Ising model on the honeycomb lattice, with J₁, J₂, J₃, W and h

The infinite honeycomb lattice consists of the integer points (x, y) with x − y not divisible by 3, with metric R² = x² + xy + y². Each site has a spin σ = ±1, and H = Σ J σᵢσⱼ + Σ W σᵢσⱼσₖ − Σ h σᵢ, counting each pair once, with couplings labelled by symmetry class. W acts on every image of the triangle (1,0), (2,0), (0,1) (3 per site).

class | R² | example | pairs per site
1 | 1 | (1,0) to (0,1) | 3/2
2 | 3 | (2,0) to (0,1) | 3
3 | 4 | (−1,0) to (1,0) | 3/2

Bound the ground-state energy per site, E₀, for (J₁, J₂, J₃, W, h) = (3, 1, −2, 1, 13), (8, 6, 2, −1, 1), (10, 8, 5, −2, 62), (3, 1, 1, 1, 3) and (3, 1, −1, 1, 3).

With spatial averages M = ⟨σ⟩, C = ⟨σᵢσⱼ⟩ and T = ⟨σᵢσⱼσₖ⟩, the energy per site is E = (3/2)J₁C₁ + 3J₂C₂ + (3/2)J₃C₃ + 3WT − hM. An inequality that holds in every state of a small cluster can be averaged over all the cluster's symmetry images. That makes it a linear constraint on these moments in any configuration, periodic or not. Below, a, b, c, … are the values on a cluster's sites, in order, and brackets give the classes of their pairs. Each step adds a constraint that the last optimum violates, and minimizes E again. The steps were picked from a wider search, with the final certificate known.

For (3, 1, −2, 1, 13), E = −13M + (9/2)C₁ + 3C₂ − 3C₃ + 3T. Term by term, E ≥ −53/2 at the moments (M, C₁, C₂, C₃, T) = (1, −1, −1, 1, −1).
On the pair a (1,0), b (0,1) [in class 1], L₁ = ⟨(1−a)(1−b)⟩ = 1 − 2M + C₁ ≥ 0. It was −2 at the last optimum; now linear programming gives E ≥ −35/2 at (1, 1, −1, 1, −1).
On (2,0), (0,1) [in class 2], L₂ = ⟨(1−a)(1−b)⟩ = 1 − 2M + C₂ ≥ 0. It was −2; now E ≥ −27/2 at (0, −1, −1, 1, −1).
On the equilateral triangle a (2,0), b (0,1), c (1,2) [all pairs in class 2], ⟨(a+b+c)²⟩ = 3 + 6C₂ ≥ 1, as the sum is odd, so L₃ = 1 + 3C₂ ≥ 0. It was −2; now E ≥ −77/6 at (1/3, −1/3, −1/3, 1, −1).
On the centred triangle a (1,−1), b (1,0), c (2,0), d (0,1) [ab, bc, bd in class 1; ac, ad, cd in 2], ⟨(a+b+c+d−1)²⟩ = 5 − 8M + 6C₁ + 6C₂ ≥ 1, so L₄ = 2 − 4M + 3C₁ + 3C₂ ≥ 0. It was −4/3; now E ≥ −25/2 at (1/2, 0, 0, 1, −1).
On (1,0), (2,0), (0,1) [bc in class 2; abc in T], ⟨(1−a)(1−b)(1+c) + (1−a)(1+b)(1−c)⟩ = 2 − 2M − 2C₂ + 2T, so L₅ = 1 − M − C₂ + T ≥ 0. It was −1/2; now E ≥ −11 at (1/2, 0, 0, 1, −1/2).
The certificate is E + 11 = (3/8)L₁ + (15/8)L₂ + (11/8)L₄ + 3L₅ + 3(1 − C₃), in which no term is negative. From above, a search of periodic cells suggests σ = −1 only at (0,1), (2,1), with periods (2,2), (−2,4) (8-site 2×2 cell). Per cell 6 of 12, 12 of 24 and 0 of 12 pairs are antiparallel, which matches the optimum, so E₀ = −11.
Relative to the ordering energy (a uniformly random configuration’s energy minus this one’s), 11, the gap went 141%, 59%, 23%, 17%, 14%, 0, and dropping one constraint reopens it to 4.5% (L₁), 23% (L₂), 17% (L₄) or 14% (L₅). For general couplings the multipliers are (3J₁ − 18J₂ − 27W + 3h)/8 on L₁, (6J₂ + 3h − 9J₁ − 3W)/8 on L₂, (3J₁ + 6J₂ + 9W − h)/8 on L₄, 3W on L₅ and −3J₃/2 on (1 − C₃). Varying h alone, the proof holds for 12 ≤ h ≤ 24. Above 24 the structure is beaten by σ = +1 everywhere, with moments (1, 1, 1, 1, 1).

For (8, 6, 2, −1, 1), E = −M + 12C₁ + 18C₂ + 3C₃ − 3T. With L₁ to L₅, E ≥ −47/2 at (−1/2, −1, −1/3, −1, 1).
On (1,0), (2,0), (0,1) [ab, ac in 1; bc in 2], (a+b+c)² ≥ 1 gives L₆ = 1 + 2C₁ + C₂ ≥ 0. It was −4/3; now E ≥ −16 at (0, −1/3, −1/3, −1, 1).
On (−1,0), (1,0), (0,1) [bc in 1; ac in 2; ab in 3], (a+b+c)² ≥ 1 gives L₇ = 1 + C₁ + C₂ + C₃ ≥ 0. It was −2/3; now E ≥ −14 at (0, −1/3, −1/3, −1/3, 1).
On (1,0), (2,0), (0,1) [ab, ac in 1; bc in 2; abc in T], L₈ = ⟨(1−a)(1−b)(1−c)⟩ = 1 − 3M + 2C₁ + C₂ − T ≥ 0. It was −1; now E ≥ −41/3 at (−1/3, −1/3, −1/3, −1/3, 1).
On the centred triangle a (1,−1), b (1,0), c (2,0), d (0,1) [ac, ad, cd in class 2; abc, abd, bcd in T], ⟨(1−a)(1−b)(1−c)(1−d) + (1+a)(1−b)(1+c)(1+d)⟩ = 2 − 2M + 6C₂ − 6T, so L₉ = 1 − M + 3C₂ − 3T ≥ 0. It was −8/3; now E ≥ −11 at (0, −1/3, −1/3, −1/3, 0).
On a (1,0), b (2,0), c (0,1), d (2,1), e (0,2) [ab, ac, bd, ce in 1; ad, ae, bc, de in 2; be, cd in 3], ⟨(a+b+c+d+e)²⟩ = 5 + 8C₁ + 8C₂ + 4C₃ ≥ 1, so L₁₀ = 1 + 2C₁ + 2C₂ + C₃ ≥ 0. It was −2/3; now E ≥ −9 at (0, −1/3, −1/3, 1/3, 0).
The certificate is E + 9 = 2L₃ + 3L₆ + L₉ + 3L₁₀. Take σ = −1 only where 4x − y ≡ 1, 2, 4, 11 mod 12 (8-site cell). Per cell 8 of 12, 16 of 24 and 4 of 12 pairs are antiparallel, which matches the optimum, so E₀ = −9.
Relative to the ordering energy, 9, the gap went 161%, 78%, 56%, 52%, 22%, 0, and dropping one constraint reopens it to 44% (L₃), 22% (L₆), 30% (L₉) or 22% (L₁₀). The simpler choice of σ = −1 only where x + y ≡ 0 mod 2 (4-site cell) has moments (0, −1/3, −1/3, 1, 0), so the certificate's nonzero term is L₁₀ = 2/3, and it lies 3·(2/3) = 2 above the lower bound.

For (10, 8, 5, −2, 62), E = −62M + 15C₁ + 24C₂ + (15/2)C₃ − 6T. With L₁ to L₁₀, E ≥ −73/2 at (1, 1, 1, −1, 1).
On (−1,0), (1,0) [in class 3], L₁₁ = ⟨(1−a)(1−b)⟩ = 1 − 2M + C₃ ≥ 0. It was −2; now E ≥ −173/6 at (1/3, 1/9, −1/3, −1/3, −1/9).
On the regular hexagon a (1,0), b (2,0), c (0,1), d (2,1), e (0,2), f (1,2) [ab, ac, bd, ce, df, ef in 1; ad, ae, bc, bf, cf, de in 2; af, be, cd in 3], ⟨(a+b+c+d+e+f−3)²⟩ = 15 − 36M + 12C₁ + 12C₂ + 6C₃ ≥ 1, so L₁₂ = 7 − 18M + 6C₁ + 6C₂ + 3C₃ ≥ 0. It was −4/3; now E ≥ −27 at (1/2, 1/3, 0, 0, 1/6).
The certificate is E + 27 = (39/4)L₂ + (27/8)L₈ + (7/8)L₉ + (27/8)L₁₁ + (11/8)L₁₂. Take σ = −1 only at (0,1), (1,3), with periods (2,2), (−2,4) (8-site 2×2 cell). Per cell 4 of 12, 12 of 24 and 6 of 12 pairs are antiparallel, which matches the optimum, so E₀ = −27.
Relative to the ordering energy, 27, the gap went 35%, 6.8%, 0, and dropping one constraint reopens it to 24% (L₂), 5.6% (L₈), 4.3% (L₉), 17% (L₁₁) or 6.8% (L₁₂). As T = 1/6 − (1/4)L₂ − (5/8)L₈ − (1/8)L₉ − (5/8)L₁₁ + (5/24)L₁₂, any configuration within ε of E₀ has 1/6 − (5/27)ε ≤ T ≤ 1/6 + (5/33)ε.

For (3, 1, 1, 1, 3), E = −3M + (9/2)C₁ + 3C₂ + (3/2)C₃ + 3T. With L₁ to L₁₂, E ≥ −60/11 at (1/11, −5/11, −1/11, 1/11, −1).
On a (1,0), b (2,0), c (0,1), d (0,2), add these lines, whose means follow the arrows:
  −(b + d) → −2M
  ab + cd → 2C₁
  ad + bc → 2C₂
  2bd → 2C₃
  abc + acd → 2T
Over 2⁴ states the least sum is −2, so L₁₃ = 1 − M + C₁ + C₂ + C₃ + T ≥ 0. It was −6/11; now E ≥ −51/11 at (1/11, −5/11, −1/11, 7/11, −1).
On the sites of L₉, ⟨(1−a)(1+b)(1−c)(1−d) + (1+a)(1+b)(1+c)(1+d)⟩ = 2 + 2M + 6C₂ + 6T, so L₁₄ = 1 + M + 3C₂ + 3T ≥ 0. It was −24/11; now E ≥ −21/5 at (1/5, −3/5, 1/5, 1/5, −3/5).
On a (−1,0), b (1,0), c (2,0), d (−1,1), e (0,1), f (2,1), g (−2,2), k (0,2), l (1,2), add:
  2f − (c + l) − 2(b + d + e + k) − 3(a + g) → −14M
  6de + 3(ad + be + cf + dg + ek + fl) + bc + kl → 26C₁
  3(ae + bd + dk + eg) + 2(ag + bk + cl) − (bf + fk) − 2(ce + el) → 12C₂
  2(ab + gk) − 4ef → 0, in class 3
  2(ak + bg) − 2(cd + dl) → 0, in a further class 4, with R² = 7
  2(ac + gl) − 4df → 0, in a further class 5, with R² = 9
  ade + bcf + bde + deg + dek + fkl → 6T
Over 2⁹ states the least sum is −18, so L₁₅ = 9 − 7M + 13C₁ + 6C₂ + 3T ≥ 0. It was −4/5; now E ≥ −69/17 at (1/17, −11/17, 5/17, 1/17, −11/17).
On the sites of L₁₃, add:
  bd → C₃
  abc + acd → 2T
Over 2⁴ states the least sum is −1, so L₁₆ = 1 + C₃ + 2T ≥ 0. It was −4/17; now E ≥ −4 at (1/4, −1/2, 1/6, 1/6, −7/12).
The certificate is E + 4 = (1/12)L₄ + L₁₃ + (1/12)L₁₄ + (1/4)L₁₅ + (1/2)L₁₆. Take σ = −1 only where 2x − 5y ≡ 1, 2, 5, 13, 16, 17 mod 24 (16-site cell). Per cell 18 of 24, 20 of 48 and 10 of 24 pairs are antiparallel, which matches the optimum, so E₀ = −4.
Relative to the ordering energy, 4, the gap went 36%, 16%, 5.0%, 1.5%, 0, and dropping one constraint reopens it to 3.8% (L₁₃), 2.3% (L₁₄), 5.0% (L₁₅) or 1.5% (L₁₆). Dropping just L₄ costs nothing. For general couplings the multipliers are (25W + 23h − 21J₁ − 2J₂ − 25J₃)/48 on L₄, (3J₁ + 14J₂ + 19J₃ − 19W − 5h)/8 on L₁₃, (34J₂ + 7W − 3J₁ − 7J₃ − 7h)/48 on L₁₄, (3J₁ − 2J₂ − J₃ + W − h)/16 on L₁₅ and (19W + 5h − 3J₁ − 14J₂ − 7J₃)/8 on L₁₆. Varying h alone, the proof holds for 65/23 ≤ h ≤ 25/7.

For (3, 1, −1, 1, 3), E = −3M + (9/2)C₁ + 3C₂ − (3/2)C₃ + 3T. With L₁ to L₁₆, E ≥ −23/4 at (1/4, −1/2, 1/6, 1, −7/12).
On the sites of L₇, (b+c−a)² ≥ 1 gives L₁₇ = 1 + C₁ − C₂ − C₃ ≥ 0. It was −2/3; now E ≥ −19/4 at (1/4, −1/2, 1/6, 1/3, −7/12).
On a (2,−2), b (0,−1), c (1,−1), d (3,−1), e (1,0), f (2,0), g (−1,1), k (0,1), l (2,1), m (0,2), add:
  4(c + f + k) + 3(a + b + d + g + l + m) → 30M
  9(ac + bc + df + fl + gk + km) + 2(ce + ef + ek) → 60C₁
  6(ab + dl + gm) + 3(ae + be + de + eg + el + em) − 2(cf + ck + fk) − 12(ad + bg + lm) → −6C₂
  −6(af + bk + cd + cg + fm + kl) → −36C₃
  6(abc + dfl + gkm) + 3(ace + bce + def + efl + egk + ekm) + 2(cef + cek + efk) → 42T
Over 2¹⁰ states the least sum is −54, so L₁₈ = 9 + 5M + 10C₁ − C₂ − 6C₃ + 7T ≥ 0. It was −1; now E ≥ −14/3 at (1/3, −1/3, 1/9, 5/9, −5/9).
The certificate is E + 14/3 = (8/9)L₄ + (1/2)L₅ + (23/36)L₁₄ + L₁₇ + (1/12)L₁₈. Take σ = −1 only at (0,−1), (5,0), (0,1), (2,1), (1,3), (1,5), with periods (3,3), (−3,6) (18-site 3×3 cell). Per cell 18 of 27, 24 of 54 and 6 of 27 pairs are antiparallel, which matches the optimum, so E₀ = −14/3.
Relative to the ordering energy, 14/3, the gap went 23%, 1.8%, 0, and dropping one constraint reopens it to 23% (L₁₄), 4.1% (L₁₇) or 1.8% (L₁₈). Dropping just L₄ or L₅ costs nothing. As C₂ = 1/9 + (2/27)L₄ − (1/3)L₅ + (13/54)L₁₄ + (1/3)L₁₇ − (1/18)L₁₈, any configuration within ε of E₀ has 1/9 − (2/3)ε ≤ C₂ ≤ 1/9 + (26/69)ε.

The searches whose results were kept took 1 s.